Relaxation rate of a birth–death process with stimulated and spontaneous emission

A count n = 0, 1, 2, … rises by one at rate b(n) = 3n/(n + 2) + 0.25(n + 1) (saturating self-activation + stimulated and spontaneous emission) and falls by one at rate d(n) = n + 2 min(n, 3) (decay + service). Bound the generator's gap Δ, with no cut-off on n.

Bounds are rounded outwards (lower ones down, upper ones up), and the constant B in Hardy's inequality is rounded up. Percentages come from the printed bounds.

For any observable f, the differences f(n+1) − f(n) decay under a tridiagonal matrix whose row n is −d(n), a(n) = b(n) + d(n+1), −b(n+1). Constants drop out, so its lowest level is Δ. A positive trial vector with successive ratios v(n) gives Chen's Barta-type bound Δ ≥ inf κ(n), κ = a(n) − d(n)/v(n−1) − b(n+1)v(n).
With v = 1, κ = (3n² + 15n − 6)/[4(n + 2)(n + 3)] for n ≥ 3, and runs 1.75, 2.25, 2.45, 0.55, 17/28, 9/14, …. Its least value is at n = 3, so Δ ≥ 11/20.
With v = 6/5, κ = (7n³ + 98n² + 429n + 162)/[60(n + 2)(n + 3)] for n ≥ 3, and runs 1.45, 2.3, 2.89, 1.4, 1.55, 1.68, …. Its least value is at n = 3, so Δ ≥ 7/5.

From π(n+1)/π(n) = b(n)/d(n+1), the equilibrium π runs 0.90, 0.075, 0.019, 0.0047, …, with median 0. Hardy's inequality gives Δ ≥ 1/(4B), where B is the largest product of a tail's probability and the resistance Σ1/(πb) between it and the median. From the unrounded π, the largest is 0.1003 × 4.446 for n ≥ 1. So Δ ≥ 1/(4 × 0.446) ≥ 0.560.

To force κ ≥ x, take p(n) = b(n+1)v(n) from the pivots p(n) = a(n) − x − b(n)d(n)/p(n−1):
n | b | d | a | p at x = 1.86, rounded down | at 1.88, up
0 | 0.25 | 0 | 3.25 | 1.39 | 1.37
1 | 1.5 | 3 | 7.5 | 2.4 | 2.34
2 | 2.25 | 6 | 11.25 | 3.76 | 3.61
3 | 2.8 | 9 | 12.8 | 4.23 | 3.94
4 | 3.25 | 10 | 14.25 | 4.7 | 4.13
5 | 51/14 | 11 | 219/14 | 5.25 | 4.07
6 | 4 | 12 | 17 | – | 3.33
7 | 13/3 | 13 | 55/3 | – | −0.463
As p(5) ≥ (5/4)b(6), continue with v = 5/4. Then κ(6 + j) − 1.86 ≥ (55j³ + 951j² + 4832j + 3552)/[400(j + 8)(j + 9)] ≥ 0, so Δ ≥ 1.86. The pivot −0.463 shows that a finite block has a level at or below 1.88, so Δ ≤ 1.88.

The same two tests, with x optimized:
pivots kept | tail v | Δ ≥ | Δ ≤ | width over the best upper bound | seconds
2 | 4/3 | 1.66 | 2.38 | 39% | 0.08
5 | 9/7 | 1.8623 | 1.931 | 3.7% | 0.08
7 | 6/5 | 1.86839 | 1.886 | 0.94% | 0.08
9 | 7/6 | 1.86904 | 1.8731 | 0.22% | 0.07
11 | 9/8 | 1.86921 | 1.87003 | 0.044% | 0.07
14 | 11/10 | 1.86922 | 1.86929 | 0.0037% | 0.09
16 | 11/10 | 1.86922 | 1.86924 | 0.0011% | 0.07

So 1.86922 ≤ Δ ≤ 1.86924, a width of 0.0011% of the upper bound. Hardy reaches 30% of that bound, and v = 6/5 reaches 75%. The test function n has ⟨b⟩/Var n ≈ 0.399/0.212, about 1.01 times that bound (uncertified).